Quantum Max Cut on a graph with 7 vertices and 13 edges

On 7 qubits, hᵢⱼ = (1 − SWAPᵢⱼ)/2 projects on a singlet. Bound the top eigenvalue λ of Σ hᵢⱼ over the 13 edges 1–2, 1–3, 2–3, 2–4, 2–5, 3–4, 3–5, 3–7, 4–5, 4–6, 5–6, 5–7, 6–7.

Bounds are rounded outwards (lower ones down, upper ones up). Percentages come from the printed bounds, and the share of λ that the matching achieves is rounded down.

Any state's score bounds λ from below. A maximum cut, {1,4,5,7} | {2,3,6}, misses 2–3, 4–5, 5–7, and scores 10/2 as a product state. Singlets on the matching 2–5, 3–7, 4–6 leave 1/4 on the other edges, and score 3 + 10/4 = 5.5.

From above, a star of d edges has Σh ≤ (d+1)/2, so the positive parts of 2⟨h⟩ − 1 form a fractional matching. Its dual, yᵢ + yⱼ ≥ 1 with y = 1/2 on every vertex, gives λ ≤ (13 + 3.5)/2 = 8.25.

Squares of Hermitian operators are nonnegative, and expand by h² = h and {hᵢⱼ, hᵢₖ} = (hᵢⱼ + hᵢₖ − hⱼₖ)/2.
  (9 − 5(h₁₂ + h₂₅) − 3(h₂₃ + h₂₄))² = 81 − 37.5(h₁₂ + h₂₅) − 25.5(h₂₃ + h₂₄) − 7.5(h₁₃ + h₁₄ + h₃₅ + h₄₅) − 12.5h₁₅ − 4.5h₃₄, weight 17
  (10 − 4(h₁₃ + h₃₄) − h₂₃ − 3h₃₅ − 5h₃₇)² = 100 − 38(h₁₃ + h₃₄) − 11h₂₃ − 30h₃₅ − 45h₃₇ − 2(h₁₂ + h₂₄) − 8h₁₄ − 6(h₁₅ + h₄₅) − 10(h₁₇ + h₄₇) − 1.5h₂₅ − 2.5h₂₇ − 7.5h₅₇, weight 14
  (2 − (h₂₄ + h₃₄ + h₄₅ + h₄₆))² = 4 − 1.5(h₂₄ + h₃₄ + h₄₅ + h₄₆) − 0.5(h₂₃ + h₂₅ + h₂₆ + h₃₅ + h₃₆ + h₅₆), weight 21
  (6 − 2h₂₄ − 3(h₃₄ + h₄₅ + h₄₆))² = 36 − 11h₂₄ − 15(h₃₄ + h₄₅ + h₄₆) − 3(h₂₃ + h₂₅ + h₂₆) − 4.5(h₃₅ + h₃₆ + h₅₆), weight 22
  (3 − 2(h₄₆ + h₆₇) − h₅₆)² = 9 − 5(h₄₆ + h₆₇) − 3h₅₆ − (h₄₅ + h₅₇) − 2h₄₇, weight 5
  (9 − 6h₄₆ − 4h₅₆ − 5h₆₇)² = 81 − 45h₄₆ − 34h₅₆ − 40h₆₇ − 12h₄₅ − 15h₄₇ − 10h₅₇, weight 13
  (2 − (h₃₇ + h₅₇ + h₆₇))² = 4 − 2(h₃₇ + h₅₇ + h₆₇) − 0.5(h₃₅ + h₃₆ + h₅₆), weight 14
  (3 − 2(h₁₂ + h₁₃ + h₂₃))² = 9 − 6(h₁₂ + h₁₃ + h₂₃), weight 51
  (3 − 2(h₂₄ + h₂₅ + h₄₅))² = 9 − 6(h₂₄ + h₂₅ + h₄₅), weight 39
  (3 − 2(h₃₅ + h₃₇ + h₅₇))² = 9 − 6(h₃₅ + h₃₇ + h₅₇), weight 51
  (3 − 2(h₅₆ + h₅₇ + h₆₇))² = 9 − 6(h₅₆ + h₅₇ + h₆₇), weight 66
The weighted sum is ≥ 0, with constant 17×81 + 14×100 + 21×4 + 22×36 + 5×9 + 13×81 + 14×4 + 51×9 + 39×9 + 51×9 + 66×9 = 6670. Dropping non-edges, each coefficient of −h should reach 970:
  1–2: 17×37.5 + 14×2 + 51×6 = 971.5
  1–3: 17×7.5 + 14×38 + 51×6 = 965.5, short by 4.5
  2–3: 17×25.5 + 14×11 + 21×0.5 + 22×3 + 51×6 = 970
  2–4: 17×25.5 + 14×2 + 21×1.5 + 22×11 + 39×6 = 969, short by 1
  2–5: 17×37.5 + 14×1.5 + 21×0.5 + 22×3 + 39×6 = 969, short by 1
  3–4: 17×4.5 + 14×38 + 21×1.5 + 22×15 = 970
  3–5: 17×7.5 + 14×30 + 21×0.5 + 22×4.5 + 14×0.5 + 51×6 = 970
  3–7: 14×45 + 14×2 + 51×6 = 964, short by 6
  4–5: 17×7.5 + 14×6 + 21×1.5 + 22×15 + 5×1 + 13×12 + 39×6 = 968, short by 2
  4–6: 21×1.5 + 22×15 + 5×5 + 13×45 = 971.5
  5–6: 21×0.5 + 22×4.5 + 5×3 + 13×34 + 14×0.5 + 66×6 = 969.5, short by 0.5
  5–7: 14×7.5 + 5×1 + 13×10 + 14×2 + 51×6 + 66×6 = 970
  6–7: 5×5 + 13×40 + 14×2 + 66×6 = 969, short by 1
Since h ≤ 1, λ ≤ (6670 + 16)/970 < 6.8928.

Diagonalization certifies 6.48413 ≤ λ ≤ 6.48414. Measured from the lower end, the stars are 27% off and these squares 6.3%. At level k of a hierarchy, a semidefinite program finds the best sum of squares of degree-k polynomials in Paulis or swaps:
  Pauli level 1 (21 moments): λ ≤ 8.5724, 32% off
  swap level 1 (126 moments): λ ≤ 6.5615, 1.2% off
  Pauli level 2 (126 moments): λ ≤ 6.5299, 0.71% off
  swap level 2 (231 moments, 2 s): λ ≤ 6.48414, <0.001% off

Uncertified ⟨h⟩ at swap level 1 (in brackets, the top eigenstate): 0.70 (0.65) on 1–2, 0.63 (0.61) on 1–3, 0.09 (0.08) on 2–3, 0.49 (0.55) on 2–4, 0.71 (0.76) on 2–5, 0.61 (0.61) on 3–4, 0.42 (0.51) on 3–5, 0.63 (0.67) on 3–7, 0.17 (0.02) on 4–5, 0.74 (0.68) on 4–6, 0.45 (0.59) on 5–6, 0.29 (0.10) on 5–7, 0.64 (0.65) on 6–7. The relaxation puts 7.649 on the 21 pairs within {1…7}, where a total spin ≥ 1/2 allows (7 − 1)(7 + 3)/8 = 7.5. That constraint alone gives 6.5154, closing 60% of the gap.

Total spin 7/2 scores 0. For each lower total spin S, the top eigenvalue, and its bound from swap level 1 with ⟨hS²⟩ = S(S+1)⟨h⟩ imposed:
  S = 5/2, irrep [6,1], dimension 7 − 1 = 6: 3.183; bound 3.184
  S = 3/2, irrep [5,2], dimension 21 − 7 = 14: 5.292; bound 5.329
  S = 1/2, irrep [4,3], dimension 35 − 21 = 14: 6.484; bound 6.513
Only S = 1/2 has a bound reaching λ.

By the printed squares alone, the matching achieves 5.5/6.8928 ≥ 79.7% of λ.